Flux 0 or π in the extended Hubbard model on the two-leg ladder

Spin-½ electrons move on an infinite one-dimensional lattice with sites A and B in each cell. Each cell's bonds, with the far end's cell offset in brackets, are of two types:
  α (legs): A–A(1), B–B(1)
  β (rungs): A–B
Each site has three bonds.

  H = Σ_bonds [−t T_ij + V n_i n_j] + Σ_sites U d_i,

with T_ij = Σ_σ (c†_iσ c_jσ + h.c.), n_i = n_i↑ + n_i↓ and d_i = n_i↑ n_i↓. Here t = 1, V = 2 and U = 8. In a second model t has the opposite sign on A–A(1) and A–B, in every cell. Which has the lower ground-state energy per site e, at n = 1/4, 1/2, 1, 5/4 and 3/2 electrons per site?

Bounds are rounded outwards (lower ones down, upper ones up), and a tiny safety margin can shift even round values. Gaps come from the printed numbers.

Only the product of signs around a ring matters. The mean diagonal element of the k-th power of the matrix −t_ij sums closed walks of k steps. For k = 2 to 6 it is 3, 0, 19, 0 and 141 in the first model, and 3, 0, 11, 0 and 45 in the second, so rings of four sites tell them apart.

Lower bounds come from Anderson's argument. In a symmetry-averaged state equivalent terms have equal means, so one cell of H − μ Σ n_i has the same mean as any cluster operator h with the same total coefficient for each type of term. That mean is at least the lowest level of h over all particle numbers. All sites are equivalent. In the second model the symmetries may change signs of c, so within a type a hopping on a reversed bond counts with a minus sign. The coefficients are optimized on the sites A0 A1 B1 A2, and then on A0 B0 A1 B1 A2 B2 A3 B3, there with T_ij and S_i·S_j allowed on further pairs (S_i the spin at i), in 7 s a point. Sites are named by position, so B1 is site B of cell 1. Upper bounds are from matrix-product states of bond dimension up to 56. The gap between the two is given relative to the energy that the upper bound gains over uncorrelated sites, filled at random so as to minimize just the on-site terms.

For the first model at n = 1, with sites numbered from 1 as listed, the coefficients on four sites, at μ = 10, round to
  h = −2(T_12 + T_24)/2 − T_23 + 1.31(d_1 + d_4)/2 + 14.03 d_2 + 0.66 d_3 + 4(n_1 n_2 + n_2 n_4)/2 + 2 n_2 n_3 − 4.66(n_1 + n_4)/2 − 13.01 n_2 − 2.33 n_3.
With 0, 1, 2, … electrons the lowest levels are about 0.00, −13.28, −15.560, −15.44, −15.566, −15.44, −15.571, −13.29, 0.00. The proved minimum gives e ≥ [−15.5709 + 10 × 2]/2 ≥ 2.214. A separate certificate, not shown, has less rounded coefficients, and its own minimum over all particle numbers gives 2.217.

The table's other lower bounds, including all those on 8 sites, come from separate certificates that are not shown. Unless stated otherwise, what follows uses the better lower bound in each row.
n | model | lower bound, 4 sites | lower bound, 8 sites | upper bound | uncorrelated sites | gap
1/4 | first | −0.751 | −0.628 | −0.570 | 0.188 | 7.7%
1/4 | second | −0.751 | −0.505 | −0.447 | 0.188 | 9.1%
1/2 | first | −0.771 | −0.513 | −0.437 | 0.750 | 6.4%
1/2 | second | −0.771 | −0.478 | −0.400 | 0.750 | 6.8%
1 | first | 2.217 | 2.428 | 2.477 | 3.000 | 9.4%
1 | second | 2.217 | 2.321 | 2.368 | 3.000 | 7.4%
5/4 | first | 5.309 | 5.556 | 5.699 | 6.688 | 14%
5/4 | second | 5.309 | 5.525 | 5.644 | 6.688 | 11%
3/2 | first | 9.229 | 9.487 | 9.563 | 10.750 | 6.4%
3/2 | second | 9.229 | 9.522 | 9.601 | 10.750 | 6.9%

The second energy minus the first lies, at
  n = 1/4: between −0.505 + 0.570 = 0.065 and −0.447 + 0.628 = 0.181, so the first model is lower.
  n = 1/2: between −0.478 + 0.437 = −0.041 and −0.400 + 0.513 = 0.113, so these bounds do not decide. The trial energies differ by 0.037.
  n = 1: between 2.321 − 2.477 = −0.156 and 2.368 − 2.428 = −0.06, so the second model is lower.
  n = 5/4: between 5.525 − 5.699 = −0.174 and 5.644 − 5.556 = 0.088, so these bounds do not decide. The trial energies differ by −0.055.
  n = 3/2: between 9.522 − 9.563 = −0.041 and 9.601 − 9.487 = 0.114, so these bounds do not decide. The trial energies differ by 0.038.
The 4-site bound has no ring in it, so it cannot tell the models apart. By continuity the two energies cross between n = 1/4 and 1.